Quantum Max Cut on a 4-regular graph with 10 vertices and 20 edges

On 10 qubits, hᵢⱼ = (1 − SWAPᵢⱼ)/2 projects on a singlet. Bound the top eigenvalue λ of Σ hᵢⱼ over the 20 edges 1–2, 1–3, 1–6, 1–9, 2–3, 2–7, 2–9, 3–4, 3–5, 4–5, 4–6, 4–8, 5–6, 5–10, 6–7, 7–8, 7–10, 8–9, 8–10, 9–10.

Bounds are rounded outwards (lower ones down, upper ones up). Percentages come from the printed bounds, and the share of λ that the matching achieves is rounded down.

Any state's score bounds λ from below. A maximum cut, {1,4,5,7,9} | {2,3,6,8,10}, misses 1–9, 2–3, 4–5, 8–10, and scores 16/2 as a product state. Singlets on the matching 1–9, 2–3, 4–8, 5–10, 6–7 leave 1/4 on the other edges, and score 5 + 15/4 = 8.75.

From above, a star of d edges has Σh ≤ (d+1)/2, so the positive parts of 2⟨h⟩ − 1 form a fractional matching. Its dual, yᵢ + yⱼ ≥ 1 with y = 1/2 on every vertex, gives λ ≤ (20 + 5)/2 = 12.5.

Squares of Hermitian operators are nonnegative, and expand by h² = h and {hᵢⱼ, hᵢₖ} = (hᵢⱼ + hᵢₖ − hⱼₖ)/2. Images are under the 4 symmetries generated by (4 5)(8 10) and (1 2)(3 9)(4 8)(5 10)(6 7).
  (10 − 4(h₁,₂ + h₁,₆) − 5(h₁,₃ + h₁,₉))² = 100 − 36(h₁,₂ + h₁,₆) − 42.5(h₁,₃ + h₁,₉) − 10(h₂,₃ + h₂,₉ + h₃,₆ + h₆,₉) − 8h₂,₆ − 12.5h₃,₉, weight 8, 2 images
  (7 − 3(h₁,₃ + h₂,₃ + h₃,₄ + h₃,₅))² = 49 − 19.5(h₁,₃ + h₂,₃ + h₃,₄ + h₃,₅) − 4.5(h₁,₂ + h₁,₄ + h₁,₅ + h₂,₄ + h₂,₅ + h₄,₅), weight 14, 2 images
  (10 − 5(h₃,₄ + h₄,₈) − 4(h₄,₅ + h₄,₆))² = 100 − 42.5(h₃,₄ + h₄,₈) − 36(h₄,₅ + h₄,₆) − 10(h₃,₅ + h₃,₆ + h₅,₈ + h₆,₈) − 12.5h₃,₈ − 8h₅,₆, weight 8, 4 images
  (10 − 5h₁,₆ − 4(h₄,₆ + h₅,₆ + h₆,₇))² = 100 − 45h₁,₆ − 38(h₄,₆ + h₅,₆ + h₆,₇) − 10(h₁,₄ + h₁,₅ + h₁,₇) − 8(h₄,₅ + h₄,₇ + h₅,₇), weight 9, 2 images
The weighted sum is ≥ 0, with constant 2×8×100 + 2×14×49 + 4×8×100 + 2×9×100 = 7972. Dropping non-edges, each coefficient of −h should reach 693:
  1–2: 2×8×36 + 2×14×4.5 = 702
  1–3, 2–9: 8×42.5 + 8×10 + 14×19.5 = 693
  1–6, 2–7: 8×36 + 9×45 = 693
  1–9, 2–3: 8×42.5 + 8×10 + 14×19.5 = 693
  3–4, 3–5, 8–9, 9–10: 14×19.5 + 8×42.5 + 8×10 = 693
  4–5, 8–10: 14×4.5 + 2×8×36 + 9×8 = 711
  4–6, 5–6, 7–8, 7–10: 8×36 + 8×8 + 9×38 = 694
  4–8, 5–10: 2×8×42.5 = 680, short by 13 each
  6–7: 2×9×38 = 684, short by 9
Since h ≤ 1, λ ≤ (7972 + 35)/693 < 11.5542.

Diagonalization certifies 10.40303 ≤ λ ≤ 10.40304. Measured from the lower end, the stars are 20% off and these squares 11%. At level k of a hierarchy, a semidefinite program finds the best sum of squares of degree-k polynomials in Paulis or swaps:
  Pauli level 1 (18 moments): λ ≤ 14.0155, 35% off
  swap level 1 (210 moments): λ ≤ 10.6661, 2.5% off
  Pauli level 2 (210 moments, 0.2 s): λ ≤ 10.4974, 0.91% off
  swap level 1 plus products of two edges (1019 moments, 2 s): λ ≤ 10.40304, <0.001% off

Uncertified ⟨h⟩ at swap level 1 (in brackets, the top eigenstate), for one edge of each symmetry class: 0.39 (0.46) on 1–2, 0.68 (0.76) on 1–3, 0.66 (0.63) on 1–6, 0.34 (0.15) on 1–9, 0.55 (0.57) on 3–4, 0.27 (0.13) on 4–5, 0.54 (0.58) on 4–6, 0.72 (0.73) on 4–8, 0.56 (0.59) on 6–7. The relaxation puts 4.048 on the 10 pairs within {1,3,4,5,6}, where a total spin ≥ 1/2 allows (5 − 1)(5 + 3)/8 = 4. That constraint with its symmetry images gives 10.6570, closing 3% of the gap.

Total spin 5 scores 0. For each lower total spin S, the top eigenvalue, and its bound from swap level 1 with ⟨hS²⟩ = S(S+1)⟨h⟩ imposed:
  S = 4, irrep [9,1], dimension 10 − 1 = 9: x/2 ≈ 3.328, where x³ − 14x² + 60x − 74 = 0; bound 3.439
  S = 3, irrep [8,2], dimension 45 − 10 = 35: 6.123; bound 6.410
  S = 2, irrep [7,3], dimension 120 − 45 = 75: 8.299; bound 8.597
  S = 1, irrep [6,4], dimension 210 − 120 = 90: 9.788; bound 10.030
  S = 0, irrep [5,5], dimension 252 − 210 = 42: 10.403; bound 10.646
Only S = 0 has a bound reaching λ.

By the printed squares alone, the matching achieves 8.75/11.5542 ≥ 75.7% of λ.